Electron capture from B⁴⁺ (n = 3) into F⁸⁺ (n = 5)

An electron in ℝ³ has H = −½Δ − 9/r_A − 5/r_B in atomic units, with A and B fixed R apart. In ξ = (r_A+r_B)/R and η = (r_B−r_A)/R, the level 6hπ of FB¹³⁺ has axial angular momentum m = 1, no node in ξ and 4 nodes in η, and 7iπ has one more in η (the names are those of the united atom). How close do their energies E come for 12 ≤ R ≤ 20?

Bounds are rounded outwards (lower ones down, upper ones up). Percentages and the tables' bounds on the gap come from the printed numbers.

A's n = 5 parabolic state with n₁ = 0, n₂ = 3 has E ≈ −81/50 − 5/R − 25/(2R²) − 625/(27R³), and B's n = 3 state with n₂ = 1 has E ≈ −25/18 − 9/R − 81/(10R²) + 81/(25R³). To order 1/R these uncertified curves meet at 4/(52/225) = 17.3, and with all their terms at 15.6. Their combinations have 3 + 1 = 4 or 5 nodes in η.

With E = −2p²/R², 2r_Ar_B(H−E) is the sum of X = −∂(ξ²−1)∂ + 1/(ξ²−1) + p²(ξ²−1) − 14Rξ on ξ > 1 and Y = −∂(1−η²)∂ + 1/(1−η²) + p²(1−η²) − 4Rη on |η| < 1. Both levels use X's lowest eigenvalue α, with Y's fifth or sixth β. Those never coincide, so 6hπ and 7iπ can't cross. As α + β grows with p and vanishes at a level, the level is above a trial energy exactly when α + β > 0 there. On Laguerre and Legendre series, X and Y are diagonal plus a sum of squares. Dropping the squares beyond a cut gives exact floors under α and β, and zeroing the coefficients beyond it gives ceilings.
At R = 15.6045 and p = 15.6045, 6hπ has α ≤ −169.1467 and β ≤ 169.1456, so α + β ≤ −0.0011, and 7iπ has α ≥ −169.1468 and β ≥ 169.1488, so α + β ≥ 0.002. In Y, 243.5(1−η²) − 62.42η crests at η = −0.13 with the value 247.5, 78.4 above 6hπ's β ≈ 169.1, so the electron has to tunnel from B to A.

At 15.6045, cuts at N Laguerre and L Legendre terms give:
N | L | 6hπ | 7iπ | apart by at least | time
2 | 13 | [−3.27, −1.99] | [−2.16, −1.87] | overlap | 20 ms
2 | 15 | [−2.16, −1.99] | [−2.02, −1.96] | overlap | 20 ms
2 | 17 | [−2.032, −1.999] | [−2.011, −1.995] | overlap | 20 ms
3 | 19 | [−2.0017, −1.9999] | [−2.0001, −1.9997] | overlap | 20 ms
3 | 21 | [−2.000101, −2.000011] | [−2.000026, −1.999959] | overlap | 20 ms
4 | 24 | [−2.0000187, −2.0000183] | [−1.9999673, −1.9999669] | 0.000051 | 20 ms

From 12 to 20 the two trade places. The last column has each one's probability (uncertified) of being on B's side of the crest in Y's potential.
R | 6hπ | 7iπ | gap ≤ | on B
12 | [−2.200, −2.199] | [−2.145, −2.144] | 0.056 | >0.99, <0.01
15.595 | [−2.00040, −2.00039] | [−2.00027, −2.00026] | 0.00014 | 0.96, 0.04
15.601 | [−2.000150, −2.000149] | [−2.000084, −2.000083] | 6.7×10⁻⁵ | 0.81, 0.19
15.6045 | [−2.00001842, −2.00001841] | [−1.99996702, −1.99996701] | 5.15×10⁻⁵ | 0.47, 0.53
15.607 | [−1.999936, −1.999935] | [−1.999874, −1.999873] | 6.3×10⁻⁵ | 0.22, 0.78
15.615 | [−1.99970, −1.99969] | [−1.99956, −1.99955] | 0.00015 | 0.03, 0.97
20 | [−1.905, −1.904] | [−1.860, −1.859] | 0.046 | <0.01, >0.99

A table says nothing between its rows, but the product RE falls as R grows, by the virial theorem. So on a stretch [x, y] the gap is at least (y × 7iπ's floor at y − x × 6hπ's ceiling at x)/y. For instance,
on [19.55, 20], (19.55×1.912 − 20×1.86)/20 ≥ 0.00898;
on [19.14, 19.55], (19.14×1.919 − 19.55×1.871)/19.55 ≥ 0.00775;
on [18.78, 19.14], (18.78×1.926 − 19.14×1.882)/19.14 ≥ 0.00777;
on [15.60455, 15.60473], (15.60455×2.000016 − 15.60473×1.999959)/15.60473 ≥ 3.39×10⁻⁵;
on [15.60437, 15.60455], (15.60437×2.000022 − 15.60455×1.999966)/15.60455 ≥ 3.29×10⁻⁵;
on [15.60419, 15.60437], (15.60419×2.000029 − 15.60437×1.999972)/15.60437 ≥ 3.39×10⁻⁵;
on [12.11, 12.46], (12.11×2.191 − 12.46×2.121)/12.46 ≥ 0.00845;
on [12, 12.11], (12×2.199 − 12.11×2.139)/12.11 ≥ 0.0400.
172 stretches prove a gap of at least 3.00×10⁻⁵, 258 stretches (7.2 s) prove 4.70×10⁻⁵, and 444 stretches (11 s) prove 5.05×10⁻⁵. So the least gap is in [5.05×10⁻⁵, 5.15×10⁻⁵], which fixes it to 2.0%; its top end is 0.0037% of B⁴⁺'s n = 3 binding energy.

The slopes of the two series differ by 4/R² − 8.8/R³ − 79.2/R⁴ = 0.0128 at R = 15.6. With that, Landau–Zener theory (no bound) gives even odds of capture in one passage at the radial speed π(5.15×10⁻⁵)²/(2 ln 2 × 0.0128) = 4.7×10⁻⁷.